Anticommuting sets for eight Majorana fermions with nine couplings

The γᵢ are Hermitian, with γᵢγⱼ + γⱼγᵢ = 2δᵢⱼ, and act on 16 states, of both fermion parities. A string is a Hermitian product such as iγ₁γ₂, and squares to 1. Enclose the lowest eigenvalue E₀ of
  (a) H = −3iγ₂γ₈ − γ₁γ₂γ₃γ₄ + γ₁γ₂γ₃γ₆ + 2γ₁γ₃γ₆γ₈ − 3γ₂γ₃γ₄γ₅ + γ₂γ₄γ₆γ₈ + 2γ₂γ₅γ₆γ₈ + 2γ₃γ₄γ₅γ₆ − 2γ₃γ₄γ₅γ₇
  (b) H = iγ₂γ₈ − γ₁γ₂γ₃γ₄ + γ₁γ₂γ₃γ₆ + γ₁γ₃γ₆γ₈ − γ₂γ₃γ₄γ₅ − γ₂γ₄γ₆γ₈ + γ₂γ₅γ₆γ₈ − γ₃γ₄γ₅γ₆ − γ₃γ₄γ₅γ₇

Bounds are rounded outwards (lower ones down, upper ones up). Percentages come from the rounded numbers as printed.

(a) Giving each term its own lowest eigenvalue, E₀ ≥ −17. These terms anticommute:
  iγ₂γ₈ with γ₁γ₂γ₃γ₄, γ₁γ₂γ₃γ₆, γ₁γ₃γ₆γ₈, γ₂γ₃γ₄γ₅
  γ₁γ₂γ₃γ₄ with γ₁γ₂γ₃γ₆, γ₂γ₃γ₄γ₅, γ₂γ₅γ₆γ₈
  γ₁γ₂γ₃γ₆ with γ₁γ₃γ₆γ₈, γ₃γ₄γ₅γ₇
  γ₁γ₃γ₆γ₈ with γ₂γ₃γ₄γ₅, γ₃γ₄γ₅γ₇
  γ₂γ₃γ₄γ₅ with γ₃γ₄γ₅γ₆, γ₃γ₄γ₅γ₇
  γ₂γ₄γ₆γ₈ with γ₂γ₅γ₆γ₈, γ₃γ₄γ₅γ₇
  γ₂γ₅γ₆γ₈ with γ₃γ₄γ₅γ₇
  γ₃γ₄γ₅γ₆ with γ₃γ₄γ₅γ₇
A sum Σ aP of mutually anticommuting strings squares to Σ a², so it is at least −√(Σ a²). Splitting the terms into such groups,
  −3γ₂γ₃γ₄γ₅ + 2γ₃γ₄γ₅γ₆ − 2γ₃γ₄γ₅γ₇ ≥ −√(9 + 4 + 4) = −√17
  γ₁γ₂γ₃γ₆ − 3iγ₂γ₈ + 2γ₁γ₃γ₆γ₈ ≥ −√(1 + 9 + 4) = −√14
  γ₂γ₄γ₆γ₈ + 2γ₂γ₅γ₆γ₈ ≥ −√(1 + 4) = −√5
  −γ₁γ₂γ₃γ₄ ≥ −1
and E₀ ≥ −1 − √5 − √14 − √17 ≥ −11.1009.

Putting a = ⟨P⟩ gives Σ⟨P⟩² ≤ 1 on any such set. These inequalities can be added with weights, even where the sets overlap. The weighted sets
  3 × {γ₂γ₃γ₄γ₅, γ₃γ₄γ₅γ₆, γ₃γ₄γ₅γ₇}
  2 × {iγ₂γ₈, γ₁γ₂γ₃γ₄, γ₂γ₃γ₄γ₅}
  2 × {iγ₂γ₈, γ₁γ₂γ₃γ₆, γ₁γ₃γ₆γ₈}
  2 × {iγ₂γ₈, γ₁γ₃γ₆γ₈, γ₂γ₃γ₄γ₅}
  3 × {γ₂γ₄γ₆γ₈, γ₂γ₅γ₆γ₈, γ₃γ₄γ₅γ₇}
add up to 6⟨iγ₂γ₈⟩² + 2⟨γ₁γ₂γ₃γ₄⟩² + 2⟨γ₁γ₂γ₃γ₆⟩² + 4⟨γ₁γ₃γ₆γ₈⟩² + 7⟨γ₂γ₃γ₄γ₅⟩² + 3⟨γ₂γ₄γ₆γ₈⟩² + 3⟨γ₂γ₅γ₆γ₈⟩² + 3⟨γ₃γ₄γ₅γ₆⟩² + 6⟨γ₃γ₄γ₅γ₇⟩² ≤ 12. By Cauchy–Schwarz, with each squared coupling divided by its coefficient in that sum,
  ⟨H⟩² ≤ 12·(9/6 + 1/2 + 1/2 + 4/4 + 9/7 + 1/3 + 4/3 + 4/3 + 4/6) = 710/7,
so E₀ ≥ −10.0712.

For an upper bound, start from the uniform mixture with iγ₃γ₄ = iγ₅γ₆ = iγ₂γ₈ = 1. With c = cos θ and s = sin θ, U = exp(iθG/2) has U†PU = cP + i·sPG if P anticommutes with G. Apply U in turn for
  G = iγ₂γ₆, c₁ = 15/17, s₁ = −8/17
  G = γ₁γ₂γ₃γ₆, c₂ = 4/5, s₂ = 3/5
  G = iγ₄γ₅, c₃ = 4/5, s₃ = −3/5
  G = iγ₆γ₇, c₄ = 12/13, s₄ = −5/13
Only products of the fixed strings have nonzero means in the starting state, so ⟨iγ₂γ₈⟩ = c₁c₂ = 12/17, ⟨γ₁γ₂γ₃γ₄⟩ = −c₁s₂s₃ = 27/85, ⟨γ₁γ₂γ₃γ₆⟩ = 0, ⟨γ₁γ₃γ₆γ₈⟩ = −c₁s₂c₄ = −108/221, ⟨γ₂γ₃γ₄γ₅⟩ = −s₁ = 8/17, ⟨γ₂γ₄γ₆γ₈⟩ = s₃c₄ = −36/65, ⟨γ₂γ₅γ₆γ₈⟩ = −c₃c₄ = −48/65, ⟨γ₃γ₄γ₅γ₆⟩ = −c₁c₄ = −180/221, ⟨γ₃γ₄γ₅γ₇⟩ = −c₁s₄ = 75/221. This gives ⟨H⟩ = −3·(12/17) − 27/85 + 2·(−108/221) − 3·(8/17) − 36/65 + 2·(−48/65) + 2·(−180/221) − 2·(75/221) = −2025/221 ≤ −9.1628.

Hence −10.0712 ≤ E₀ ≤ −9.1628, a gap of 9.9% of the trial energy's depth below the spectrum's mean (at 0). Numerically (uncertified) E₀ ≈ −9.5012, so the lower bound has 63% of the slack. In the numerical ground state the sets have Σ⟨P⟩² ≈ 0.96, 0.85, 0.80, 0.90, 0.99. Equality in the bound would need, among other things, ⟨γ₁γ₂γ₃γ₆⟩ ≈ −0.60, ⟨γ₁γ₃γ₆γ₈⟩ ≈ −0.60 and ⟨γ₁γ₂γ₃γ₄⟩ ≈ 0.60, where that state has −0.36, −0.50 and 0.45.

(b) Term by term, E₀ ≥ −9. Grouping the terms,
  −γ₂γ₃γ₄γ₅ − γ₃γ₄γ₅γ₆ ≥ −√(1 + 1) = −√2
  γ₁γ₂γ₃γ₆ + iγ₂γ₈ + γ₁γ₃γ₆γ₈ ≥ −√(1 + 1 + 1) = −√3
  −γ₃γ₄γ₅γ₇ − γ₂γ₄γ₆γ₈ + γ₂γ₅γ₆γ₈ ≥ −√(1 + 1 + 1) = −√3
  −γ₁γ₂γ₃γ₄ ≥ −1
and E₀ ≥ −1 − √2 − 2√3 ≥ −5.8784.

The weighted sets
  4 × {γ₂γ₃γ₄γ₅, γ₃γ₄γ₅γ₆, γ₃γ₄γ₅γ₇}
  2 × {iγ₂γ₈, γ₁γ₂γ₃γ₄, γ₂γ₃γ₄γ₅}
  2 × {iγ₂γ₈, γ₁γ₂γ₃γ₄, γ₁γ₂γ₃γ₆}
  4 × {iγ₂γ₈, γ₁γ₂γ₃γ₆, γ₁γ₃γ₆γ₈}
  5 × {γ₂γ₄γ₆γ₈, γ₂γ₅γ₆γ₈, γ₃γ₄γ₅γ₇}
add up to 8⟨iγ₂γ₈⟩² + 4⟨γ₁γ₂γ₃γ₄⟩² + 6⟨γ₁γ₂γ₃γ₆⟩² + 4⟨γ₁γ₃γ₆γ₈⟩² + 6⟨γ₂γ₃γ₄γ₅⟩² + 5⟨γ₂γ₄γ₆γ₈⟩² + 5⟨γ₂γ₅γ₆γ₈⟩² + 4⟨γ₃γ₄γ₅γ₆⟩² + 9⟨γ₃γ₄γ₅γ₇⟩² ≤ 17. By Cauchy–Schwarz,
  ⟨H⟩² ≤ 17·(1/8 + 1/4 + 1/6 + 1/4 + 1/6 + 1/5 + 1/5 + 1/4 + 1/9) = 10523/360,
so E₀ ≥ −5.4066.

For an upper bound, start from the uniform mixture with iγ₃γ₅ = iγ₄γ₆ = 1, iγ₂γ₈ = −1. Apply U in turn for
  G = iγ₄γ₅, c₁ = 21/29, s₁ = −20/29
  G = γ₁γ₃γ₆γ₈, c₂ = 21/29, s₂ = 20/29
  G = iγ₂γ₆, c₃ = 15/17, s₃ = 8/17
  G = iγ₆γ₇, c₄ = 24/25, s₄ = 7/25
Then ⟨iγ₂γ₈⟩ = −c₂c₃ = −315/493, ⟨γ₁γ₂γ₃γ₄⟩ = ⟨γ₁γ₃γ₆γ₈⟩ = 0, ⟨γ₁γ₂γ₃γ₆⟩ = −s₂c₄ = −96/145, ⟨γ₂γ₃γ₄γ₅⟩ = s₃ = 8/17, ⟨γ₂γ₄γ₆γ₈⟩ = c₁c₄ = 504/725, ⟨γ₂γ₅γ₆γ₈⟩ = s₁c₄ = −96/145, ⟨γ₃γ₄γ₅γ₆⟩ = c₃c₄ = 72/85, ⟨γ₃γ₄γ₅γ₇⟩ = c₃s₄ = 21/85. This gives ⟨H⟩ = −315/493 − 96/145 − 8/17 − 504/725 − 96/145 − 72/85 − 21/85 ≤ −4.2229.

Hence −5.4066 ≤ E₀ ≤ −4.2229, a gap of 28% of the trial energy's depth below the spectrum's mean (at 0). Numerically E₀ ≈ −4.5212, so the lower bound has 75% of the slack. In the ground state the sets have Σ⟨P⟩² ≈ 0.95, 0.64, 0.82, 0.82, 0.97. Equality in the bound would need, among other things, ⟨γ₁γ₃γ₆γ₈⟩ ≈ −0.79, ⟨γ₁γ₂γ₃γ₄⟩ ≈ 0.79 and ⟨γ₂γ₄γ₆γ₈⟩ ≈ 0.63, where that state has −0.20, 0.21 and 0.43.